Temple and Schur bounds for Mn₃ as a triangle

Sites 1, 3 are Mn⁴⁺ (s = 3/2); site 2 is Mn³⁺ (s = 2). H = Σ J Sᵢ·Sⱼ over 3 bonds (model values, cm⁻¹):
J = 50 on 2–3
J = 35 on 1–2
J = −8 on 1–3
Bound E(S), the lowest energy of total spin S, and find the ground state's spin.

Bounds are rounded outwards (lower ones down, upper ones up), and the terms of Schur's sum are rounded up. Errors and differences come from the printed numbers.

With S(…) summing spins, H is H₀ = −8 S₁·S₃ + 35 S(1,3)·S₂ plus V = 15 S₂·S₃. If S(1,3) has spin a, H₀ has Kambe's levels ε = −21.5 a(a+1) + 17.5 S(S+1) − 75. Also 15 S₂·S₃ ≥ −15×(3/2)×(2 + 1) = −67.5.

By Weyl, a sector's nth level is at least its nth ε − 67.5; ρ is this bound for n = 2. Its first Kambe state has ⟨H⟩ = η ≥ E, where each bond of V adds J × projection factors × the dot product of the groups it joins. V's squared elements w to other states follow from 6j symbols, and only nonzero ones are listed. Temple gives E ≥ η − Σw/(ρ − η) if η < ρ. The Schur complement gives E ≥ L if L < ρ and Σ w/(ε − 67.5 − L) ≤ η − L.

S = 1, 3 multiplets: a = 3 at ε = −298, 2 at −169, 1 at −83.
  η = −298 + 15×(1/2)×(−8) = −358, and ρ = −236.5.
  To a = 2 at −169: w = 15²×7/10 = 157.5
  Temple: E ≥ −358 − 157.5/121.5 ≥ −359.30.
  Schur: L = −359.29 works, as 157.5/122.79 ≤ 1.283 ≤ 1.29.

S = 2, 4 multiplets: a = 3 at ε = −228, 2 at −99, 1 at −13, 0 at 30.
  η = −228 + 15×(1/2)×(−6) = −273, and ρ = −166.5.
  To a = 2 at −99: w = 15²×9/5 = 405
  Temple: E ≥ −273 − 405/106.5 ≥ −276.81.
  Schur: L = −276.68 works, as 405/110.18 ≤ 3.676 ≤ 3.68.

Diagonalization certifies −359.0435 ≤ E(1) ≤ −359.0434. Errors from that upper end, relative to η − E ≈ −358 + 359.0434 = 1.0434, with Schur and Ritz keeping the lowest Kambe states exactly:
  Weyl: ≥ −365.5 (619%)
  Temple: ≥ −359.30 (25%)
  1 state: ≥ −359.29 (24%), ≤ −358 (100%)
  2 states: ≥ −359.0458 (0.23%), ≤ −359.032 (1.1%)
Second-order perturbation theory, −358 − 157.5/129 ≈ −359.22, is too low by 17% of η − E.

For other spins Weyl gives E(0) ≥ −271.5 from a = 2, E(3) ≥ −190.5 from a = 3, E(4) ≥ −50.5 from a = 3, and no less for the rest. So S = 1 is lowest, by between −276.68 + 359.0434 = 82.3634 and −273 + 359.0435 = 86.0435 cm⁻¹.